22 free fermions in a decomino

· A B C
D E F ·
G H · ·
I J · ·

A to J are unit squares. Spinless fermions fill the lowest 22 levels λₙ of the continuum −∇² in their union, which has hard walls. Bound each level and the total energy. Do these levels obey Pólya's conjecture?

Bounds are rounded outwards (lower ones down, upper ones up), and the levels' ratios to Pólya's bound are rounded down. Gaps and percentages come from the printed bounds.

With area 10, the Li–Yau bound on the sum is 2π×22²/10 ≥ 304.1. Cutting the region into rectangles, and freeing each side that isn't entirely wall, lowers every level. A rectangle's levels are π² times the sum of (half-waves/length)² along x and y:

piece | size | hard on | levels/π²
ABC | 3×1 | left, right, top | (1/3)² + (1/2)² = 13/36; (2/3)² + (1/2)² = 25/36; 1 + (1/2)² = 5/4; (4/3)² + (1/2)² = 73/36; (1/3)² + (3/2)² = 85/36; (2/3)² + (3/2)² = 97/36; too high: (5/3)² + (1/2)² = 109/36
DEF | 3×1 | left, right | (1/3)² + 0 = 1/9; (2/3)² + 0 = 4/9; 1 + 0 = 1; (1/3)² + 1 = 10/9; (2/3)² + 1 = 13/9; (4/3)² + 0 = 16/9; 1 + 1 = 2; (4/3)² + 1 = 25/9; (5/3)² + 0 = 25/9; too high: (5/3)² + 1 = 34/9
GHIJ | 2×2 | left, right, bottom | (1/2)² + (1/4)² = 5/16; (1/2)² + (3/4)² = 13/16; 1 + (1/4)² = 17/16; 1 + (3/4)² = 25/16; (1/2)² + (5/4)² = 29/16; (3/2)² + (1/4)² = 37/16; 1 + (5/4)² = 41/16; too high: (3/2)² + (3/4)² = 45/16

Hard partitions raise every level:

piece | size | levels/π²
ABC | 3×1 | (1/3)² + 1 = 10/9; (2/3)² + 1 = 13/9; 1 + 1 = 2; (4/3)² + 1 = 25/9; (5/3)² + 1 = 34/9; (1/3)² + 2² = 37/9; too high: (2/3)² + 2² = 40/9
DEGHIJ | 2×3 | (1/2)² + (1/3)² = 13/36; (1/2)² + (2/3)² = 25/36; 1 + (1/3)² = 10/9; (1/2)² + 1 = 5/4; 1 + (2/3)² = 13/9; 1 + 1 = 2; (1/2)² + (4/3)² = 73/36; (3/2)² + (1/3)² = 85/36; (3/2)² + (2/3)² = 97/36; 1 + (4/3)² = 25/9; (1/2)² + (5/3)² = 109/36; (3/2)² + 1 = 13/4; 1 + (5/3)² = 34/9; (3/2)² + (4/3)² = 145/36; 2² + (1/3)² = 37/9; too high: (1/2)² + 2² = 17/4
F | 1×1 | 1 + 1 = 2; too high: 1 + 2² = 5

Crouzeix–Raviart levels μₙ on triangles of diameter at most h give 1/λₙ ≤ 1/μₙ + (0.1893h)² (Liu). This proves λ₂₅ ≥ 40.4, which lets the Lehmann–Goerisch method turn 24 piecewise polynomial Ritz functions into lower bounds. Level by level, there are four lower bounds and two upper ones:

n | ≥ cut | ≥ enclosing 4×4 box | ≥ Liu | ≥ Lehmann | ≤ Ritz | ≤ partitioned
1 | 1.09 | 1.23 | 3.15 | 3.1677 | 3.1678 | 3.57
2 | 3.08 | 3.08 | 4.53 | 4.5510 | 4.5512 | 6.86
3 | 3.56 | 3.08 | 6.82 | 6.8524 | 6.8525 | 10.97
4 | 4.38 | 4.93 | 9.79 | 9.8612 | 9.8614 | 10.97
5 | 6.85 | 6.16 | 10.92 | 11.0035 | 11.0036 | 12.34
6 | 8.01 | 6.16 | 12.13 | 12.2100 | 12.2101 | 14.26
7 | 9.86 | 8.01 | 12.50 | 12.5804 | 12.5805 | 14.26
8 | 10.48 | 8.01 | 14.06 | 14.1494 | 14.1495 | 19.74
9 | 10.96 | 10.48 | 16.56 | 16.6674 | 16.6675 | 19.74
10 | 12.33 | 10.48 | 19.26 | 19.4646 | 19.4648 | 19.74
11 | 14.25 | 11.10 | 19.60 | 19.7392 | 19.7393 | 20.02
12 | 15.42 | 12.33 | 21.57 | 21.8241 | 21.8242 | 23.31
13 | 17.54 | 12.33 | 22.89 | 23.1410 | 23.1412 | 26.60
14 | 17.88 | 15.42 | 23.62 | 23.8951 | 23.8952 | 27.42
15 | 19.73 | 15.42 | 24.82 | 25.0815 | 25.0818 | 27.42
16 | 20.01 | 16.03 | 27.17 | 27.4798 | 27.4801 | 29.89
17 | 22.82 | 16.03 | 28.65 | 29.0146 | 29.0151 | 32.08
18 | 23.30 | 17.88 | 28.86 | 29.2211 | 29.2216 | 37.29
19 | 25.29 | 17.88 | 32.04 | 32.4581 | 32.4593 | 37.29
20 | 26.59 | 19.73 | 32.89 | 33.3185 | 33.3199 | 39.76
21 | 27.41 | 20.97 | 34.97 | 35.5123 | 35.5151 | 40.58
22 | 27.41 | 20.97 | 37.08 | 37.6765 | 37.6842 | 40.58

Below, bracketing sums the cut and partitioned columns, and the finer Liu row and the last row sum theirs. The other rows are separate runs. Rows with a polynomial degree use Lehmann–Goerisch and Ritz, on meshes that are plain or graded towards the re-entrant corners. Liu's totals are compared with the last upper bound.

method | size | total ≥ | total ≤ | gap/upper | time
bracketing | 3 and 3 pieces | 328 | 515 | 36% | –
Liu, h = 0.35 | 448 edges | 383.5 | – | 15% | 80 ms
Liu, h = 0.088 | 7552 edges | 443.8 | – | 1.1% | 0.9 s
degree 2 | 129 functions | no bound, as Ritz value 24 is 43.56 | 475.8 | – | 7 ms
degree 3 | 313 functions | 426 | 451 | 5.5% | 30 ms
degree 3, graded | 619 functions | 434 | 451 | 3.8% | 50 ms
degree 5, graded | 2661 functions | 448.869 | 448.886 | 0.0038% | 0.2 s

Pólya's λₙ ≥ 4πn/10 holds for all 22: in order, the levels are at least 2.52, 1.81, 1.81, 1.96, 1.75, 1.61, 1.43, 1.40, 1.47, 1.54, 1.42, 1.44, 1.41, 1.35, 1.33, 1.36, 1.35, 1.29, 1.35, 1.32, 1.34, 1.36 times as high. Summed, it would give 317.9, or 71% of the last upper bound.